Free energy of a four-state model with exclusions on the square lattice

Each site of the infinite square lattice is in one of the states a, b, c, d. Nearest neighbours may not form the pairs ad, bc or dd, in either order. The states have activities (1, 3, 2, 2). Bound κ = lim Z^(1/N), where Z sums these weights on a rectangle of N sites with free boundaries. The free energy per site is −kT ln κ.

Bounds are rounded outwards (lower ones down, upper ones up), and the gaps between them come from the printed numbers.

Let λₙ and μₙ be the growth factors of Z per row on an open strip and on a cylinder, with rows of n sites. Building Z column by column instead uses a matrix S that is symmetric, because the weights are mirror symmetric. Rayleigh's principle for S, with half of a strip as trial vector, gives κ^(n−m) ≥ λₙ/λₘ for odd m < n, and tr Sⁿ gives κⁿ ≤ μₙ for even n (Calkin–Wilf).

Each growth factor is the top eigenvalue of a transfer matrix T. Rows equivalent under spatial symmetry form one class. Entry (i, j) sums the weights of all rows of class j that can follow one of class i. Rows that are forbidden, or that nothing can follow, are left out.

Strip of 1, on a, b, c, d: T = [1 3 2 0; 1 3 0 2; 1 0 2 2; 0 3 2 0] has the characteristic factor x⁴ − 6x³ − 4x² + 40x − 24, so λ₁ ≈ 5.5669.
Strip of 2, on aa, ab, ac, bb, bd, cc, cd: T = [1 6 4 9 0 4 0; 1 6 2 9 6 0 4; 1 3 4 0 6 4 4; 1 6 0 9 12 0 0; 0 3 2 9 6 0 4; 1 0 4 0 0 4 8; 0 3 2 0 6 4 4] maps (44, 54, 32, 58, 46, 19, 28) to (1094, 1342, 798, 1442, 1136, 472, 690), so 690/28 ≤ λ₂ ≤ 798/32. Numerically, λ₂ ≈ 24.799. Closing it changes nothing, so μ₂ = λ₂.
Cylinder of 3, on aaa, aab, aac, abb, acc, bbb, bbd, ccc, ccd: T = [1 9 6 27 12 27 0 8 0; 1 9 4 27 4 27 18 0 8; 1 6 6 9 12 0 18 8 8; 1 9 2 27 0 27 36 0 0; 1 3 6 0 12 0 0 8 16; 1 9 0 27 0 27 54 0 0; 0 3 2 18 0 27 36 0 0; 1 0 6 0 12 0 0 8 24; 0 3 2 0 8 0 0 8 16] maps (27, 33, 13, 38, 3, 44, 32, 2, 2) to (2668, 3194, 1289, 3716, 288, 4266, 3149, 205, 197), so 288/3 ≤ μ₃ ≤ 205/2. Numerically, μ₃ ≈ 97.685.

Each eigenvalue lies between a Rayleigh quotient and the largest ratio (Tv)ᵢ/vᵢ of a positive vector (Collatz–Wielandt), and what follows uses those enclosures unrounded, or the exact values. The table takes the best m, and gives the least gap so far in ln κ over the estimated entropy, Δ ≈ 0.65 per site. The time at n = 5 includes finding μ₅.
n | m | κ ≥ | κ ≤ | gap/Δ | time
2 | 1 | 4.4547 | 4.9799 | 17% | <0.01 s
3 | 1 | 4.5333 | – | 14% | <0.01 s
4 | 3 | 4.6555 | 4.6969 | 1.4% | <0.01 s
5 | 3 | 4.6610 | – | 1.2% | 0.02 s
6 | 5 | 4.6694 | 4.6750 | 0.18% | 0.08 s
7 | 5 | 4.6698 | – | 0.17% | 0.07 s
8 | 7 | 4.67053 | 4.67157 | 0.034% | 2 s
9 | 7 | 4.67057 | – | 0.033% | 2 s

Parity matters here: μ₃^(1/3) = 4.605 is below κ. The trial vector may also weight the states a, b, c, d along each side of the strip: (4, 5, 2, 4) lifts √(λ₃/λ₁) from 4.5333 to 4.6648, and (3, 4, 2, 3) lifts √(λ₅/λ₃) from 4.6610 to 4.6705.

Altogether 4.67057 ≤ κ ≤ 4.67157, so 1.54128 ≤ ln κ ≤ 1.54150. With all weights raised to the powers 1 ∓ 0.05, μ₈ gives κ ≤ 4.46910 and κ ≤ 4.88537. As ln κ is convex in that power, chords to κ ≥ 4.67057 bound its slope, the mean log weight per site: 0.881 ≤ ⟨ln w⟩ ≤ 0.900. So the entropy has 0.641 ≤ ln κ − ⟨ln w⟩ ≤ 0.661.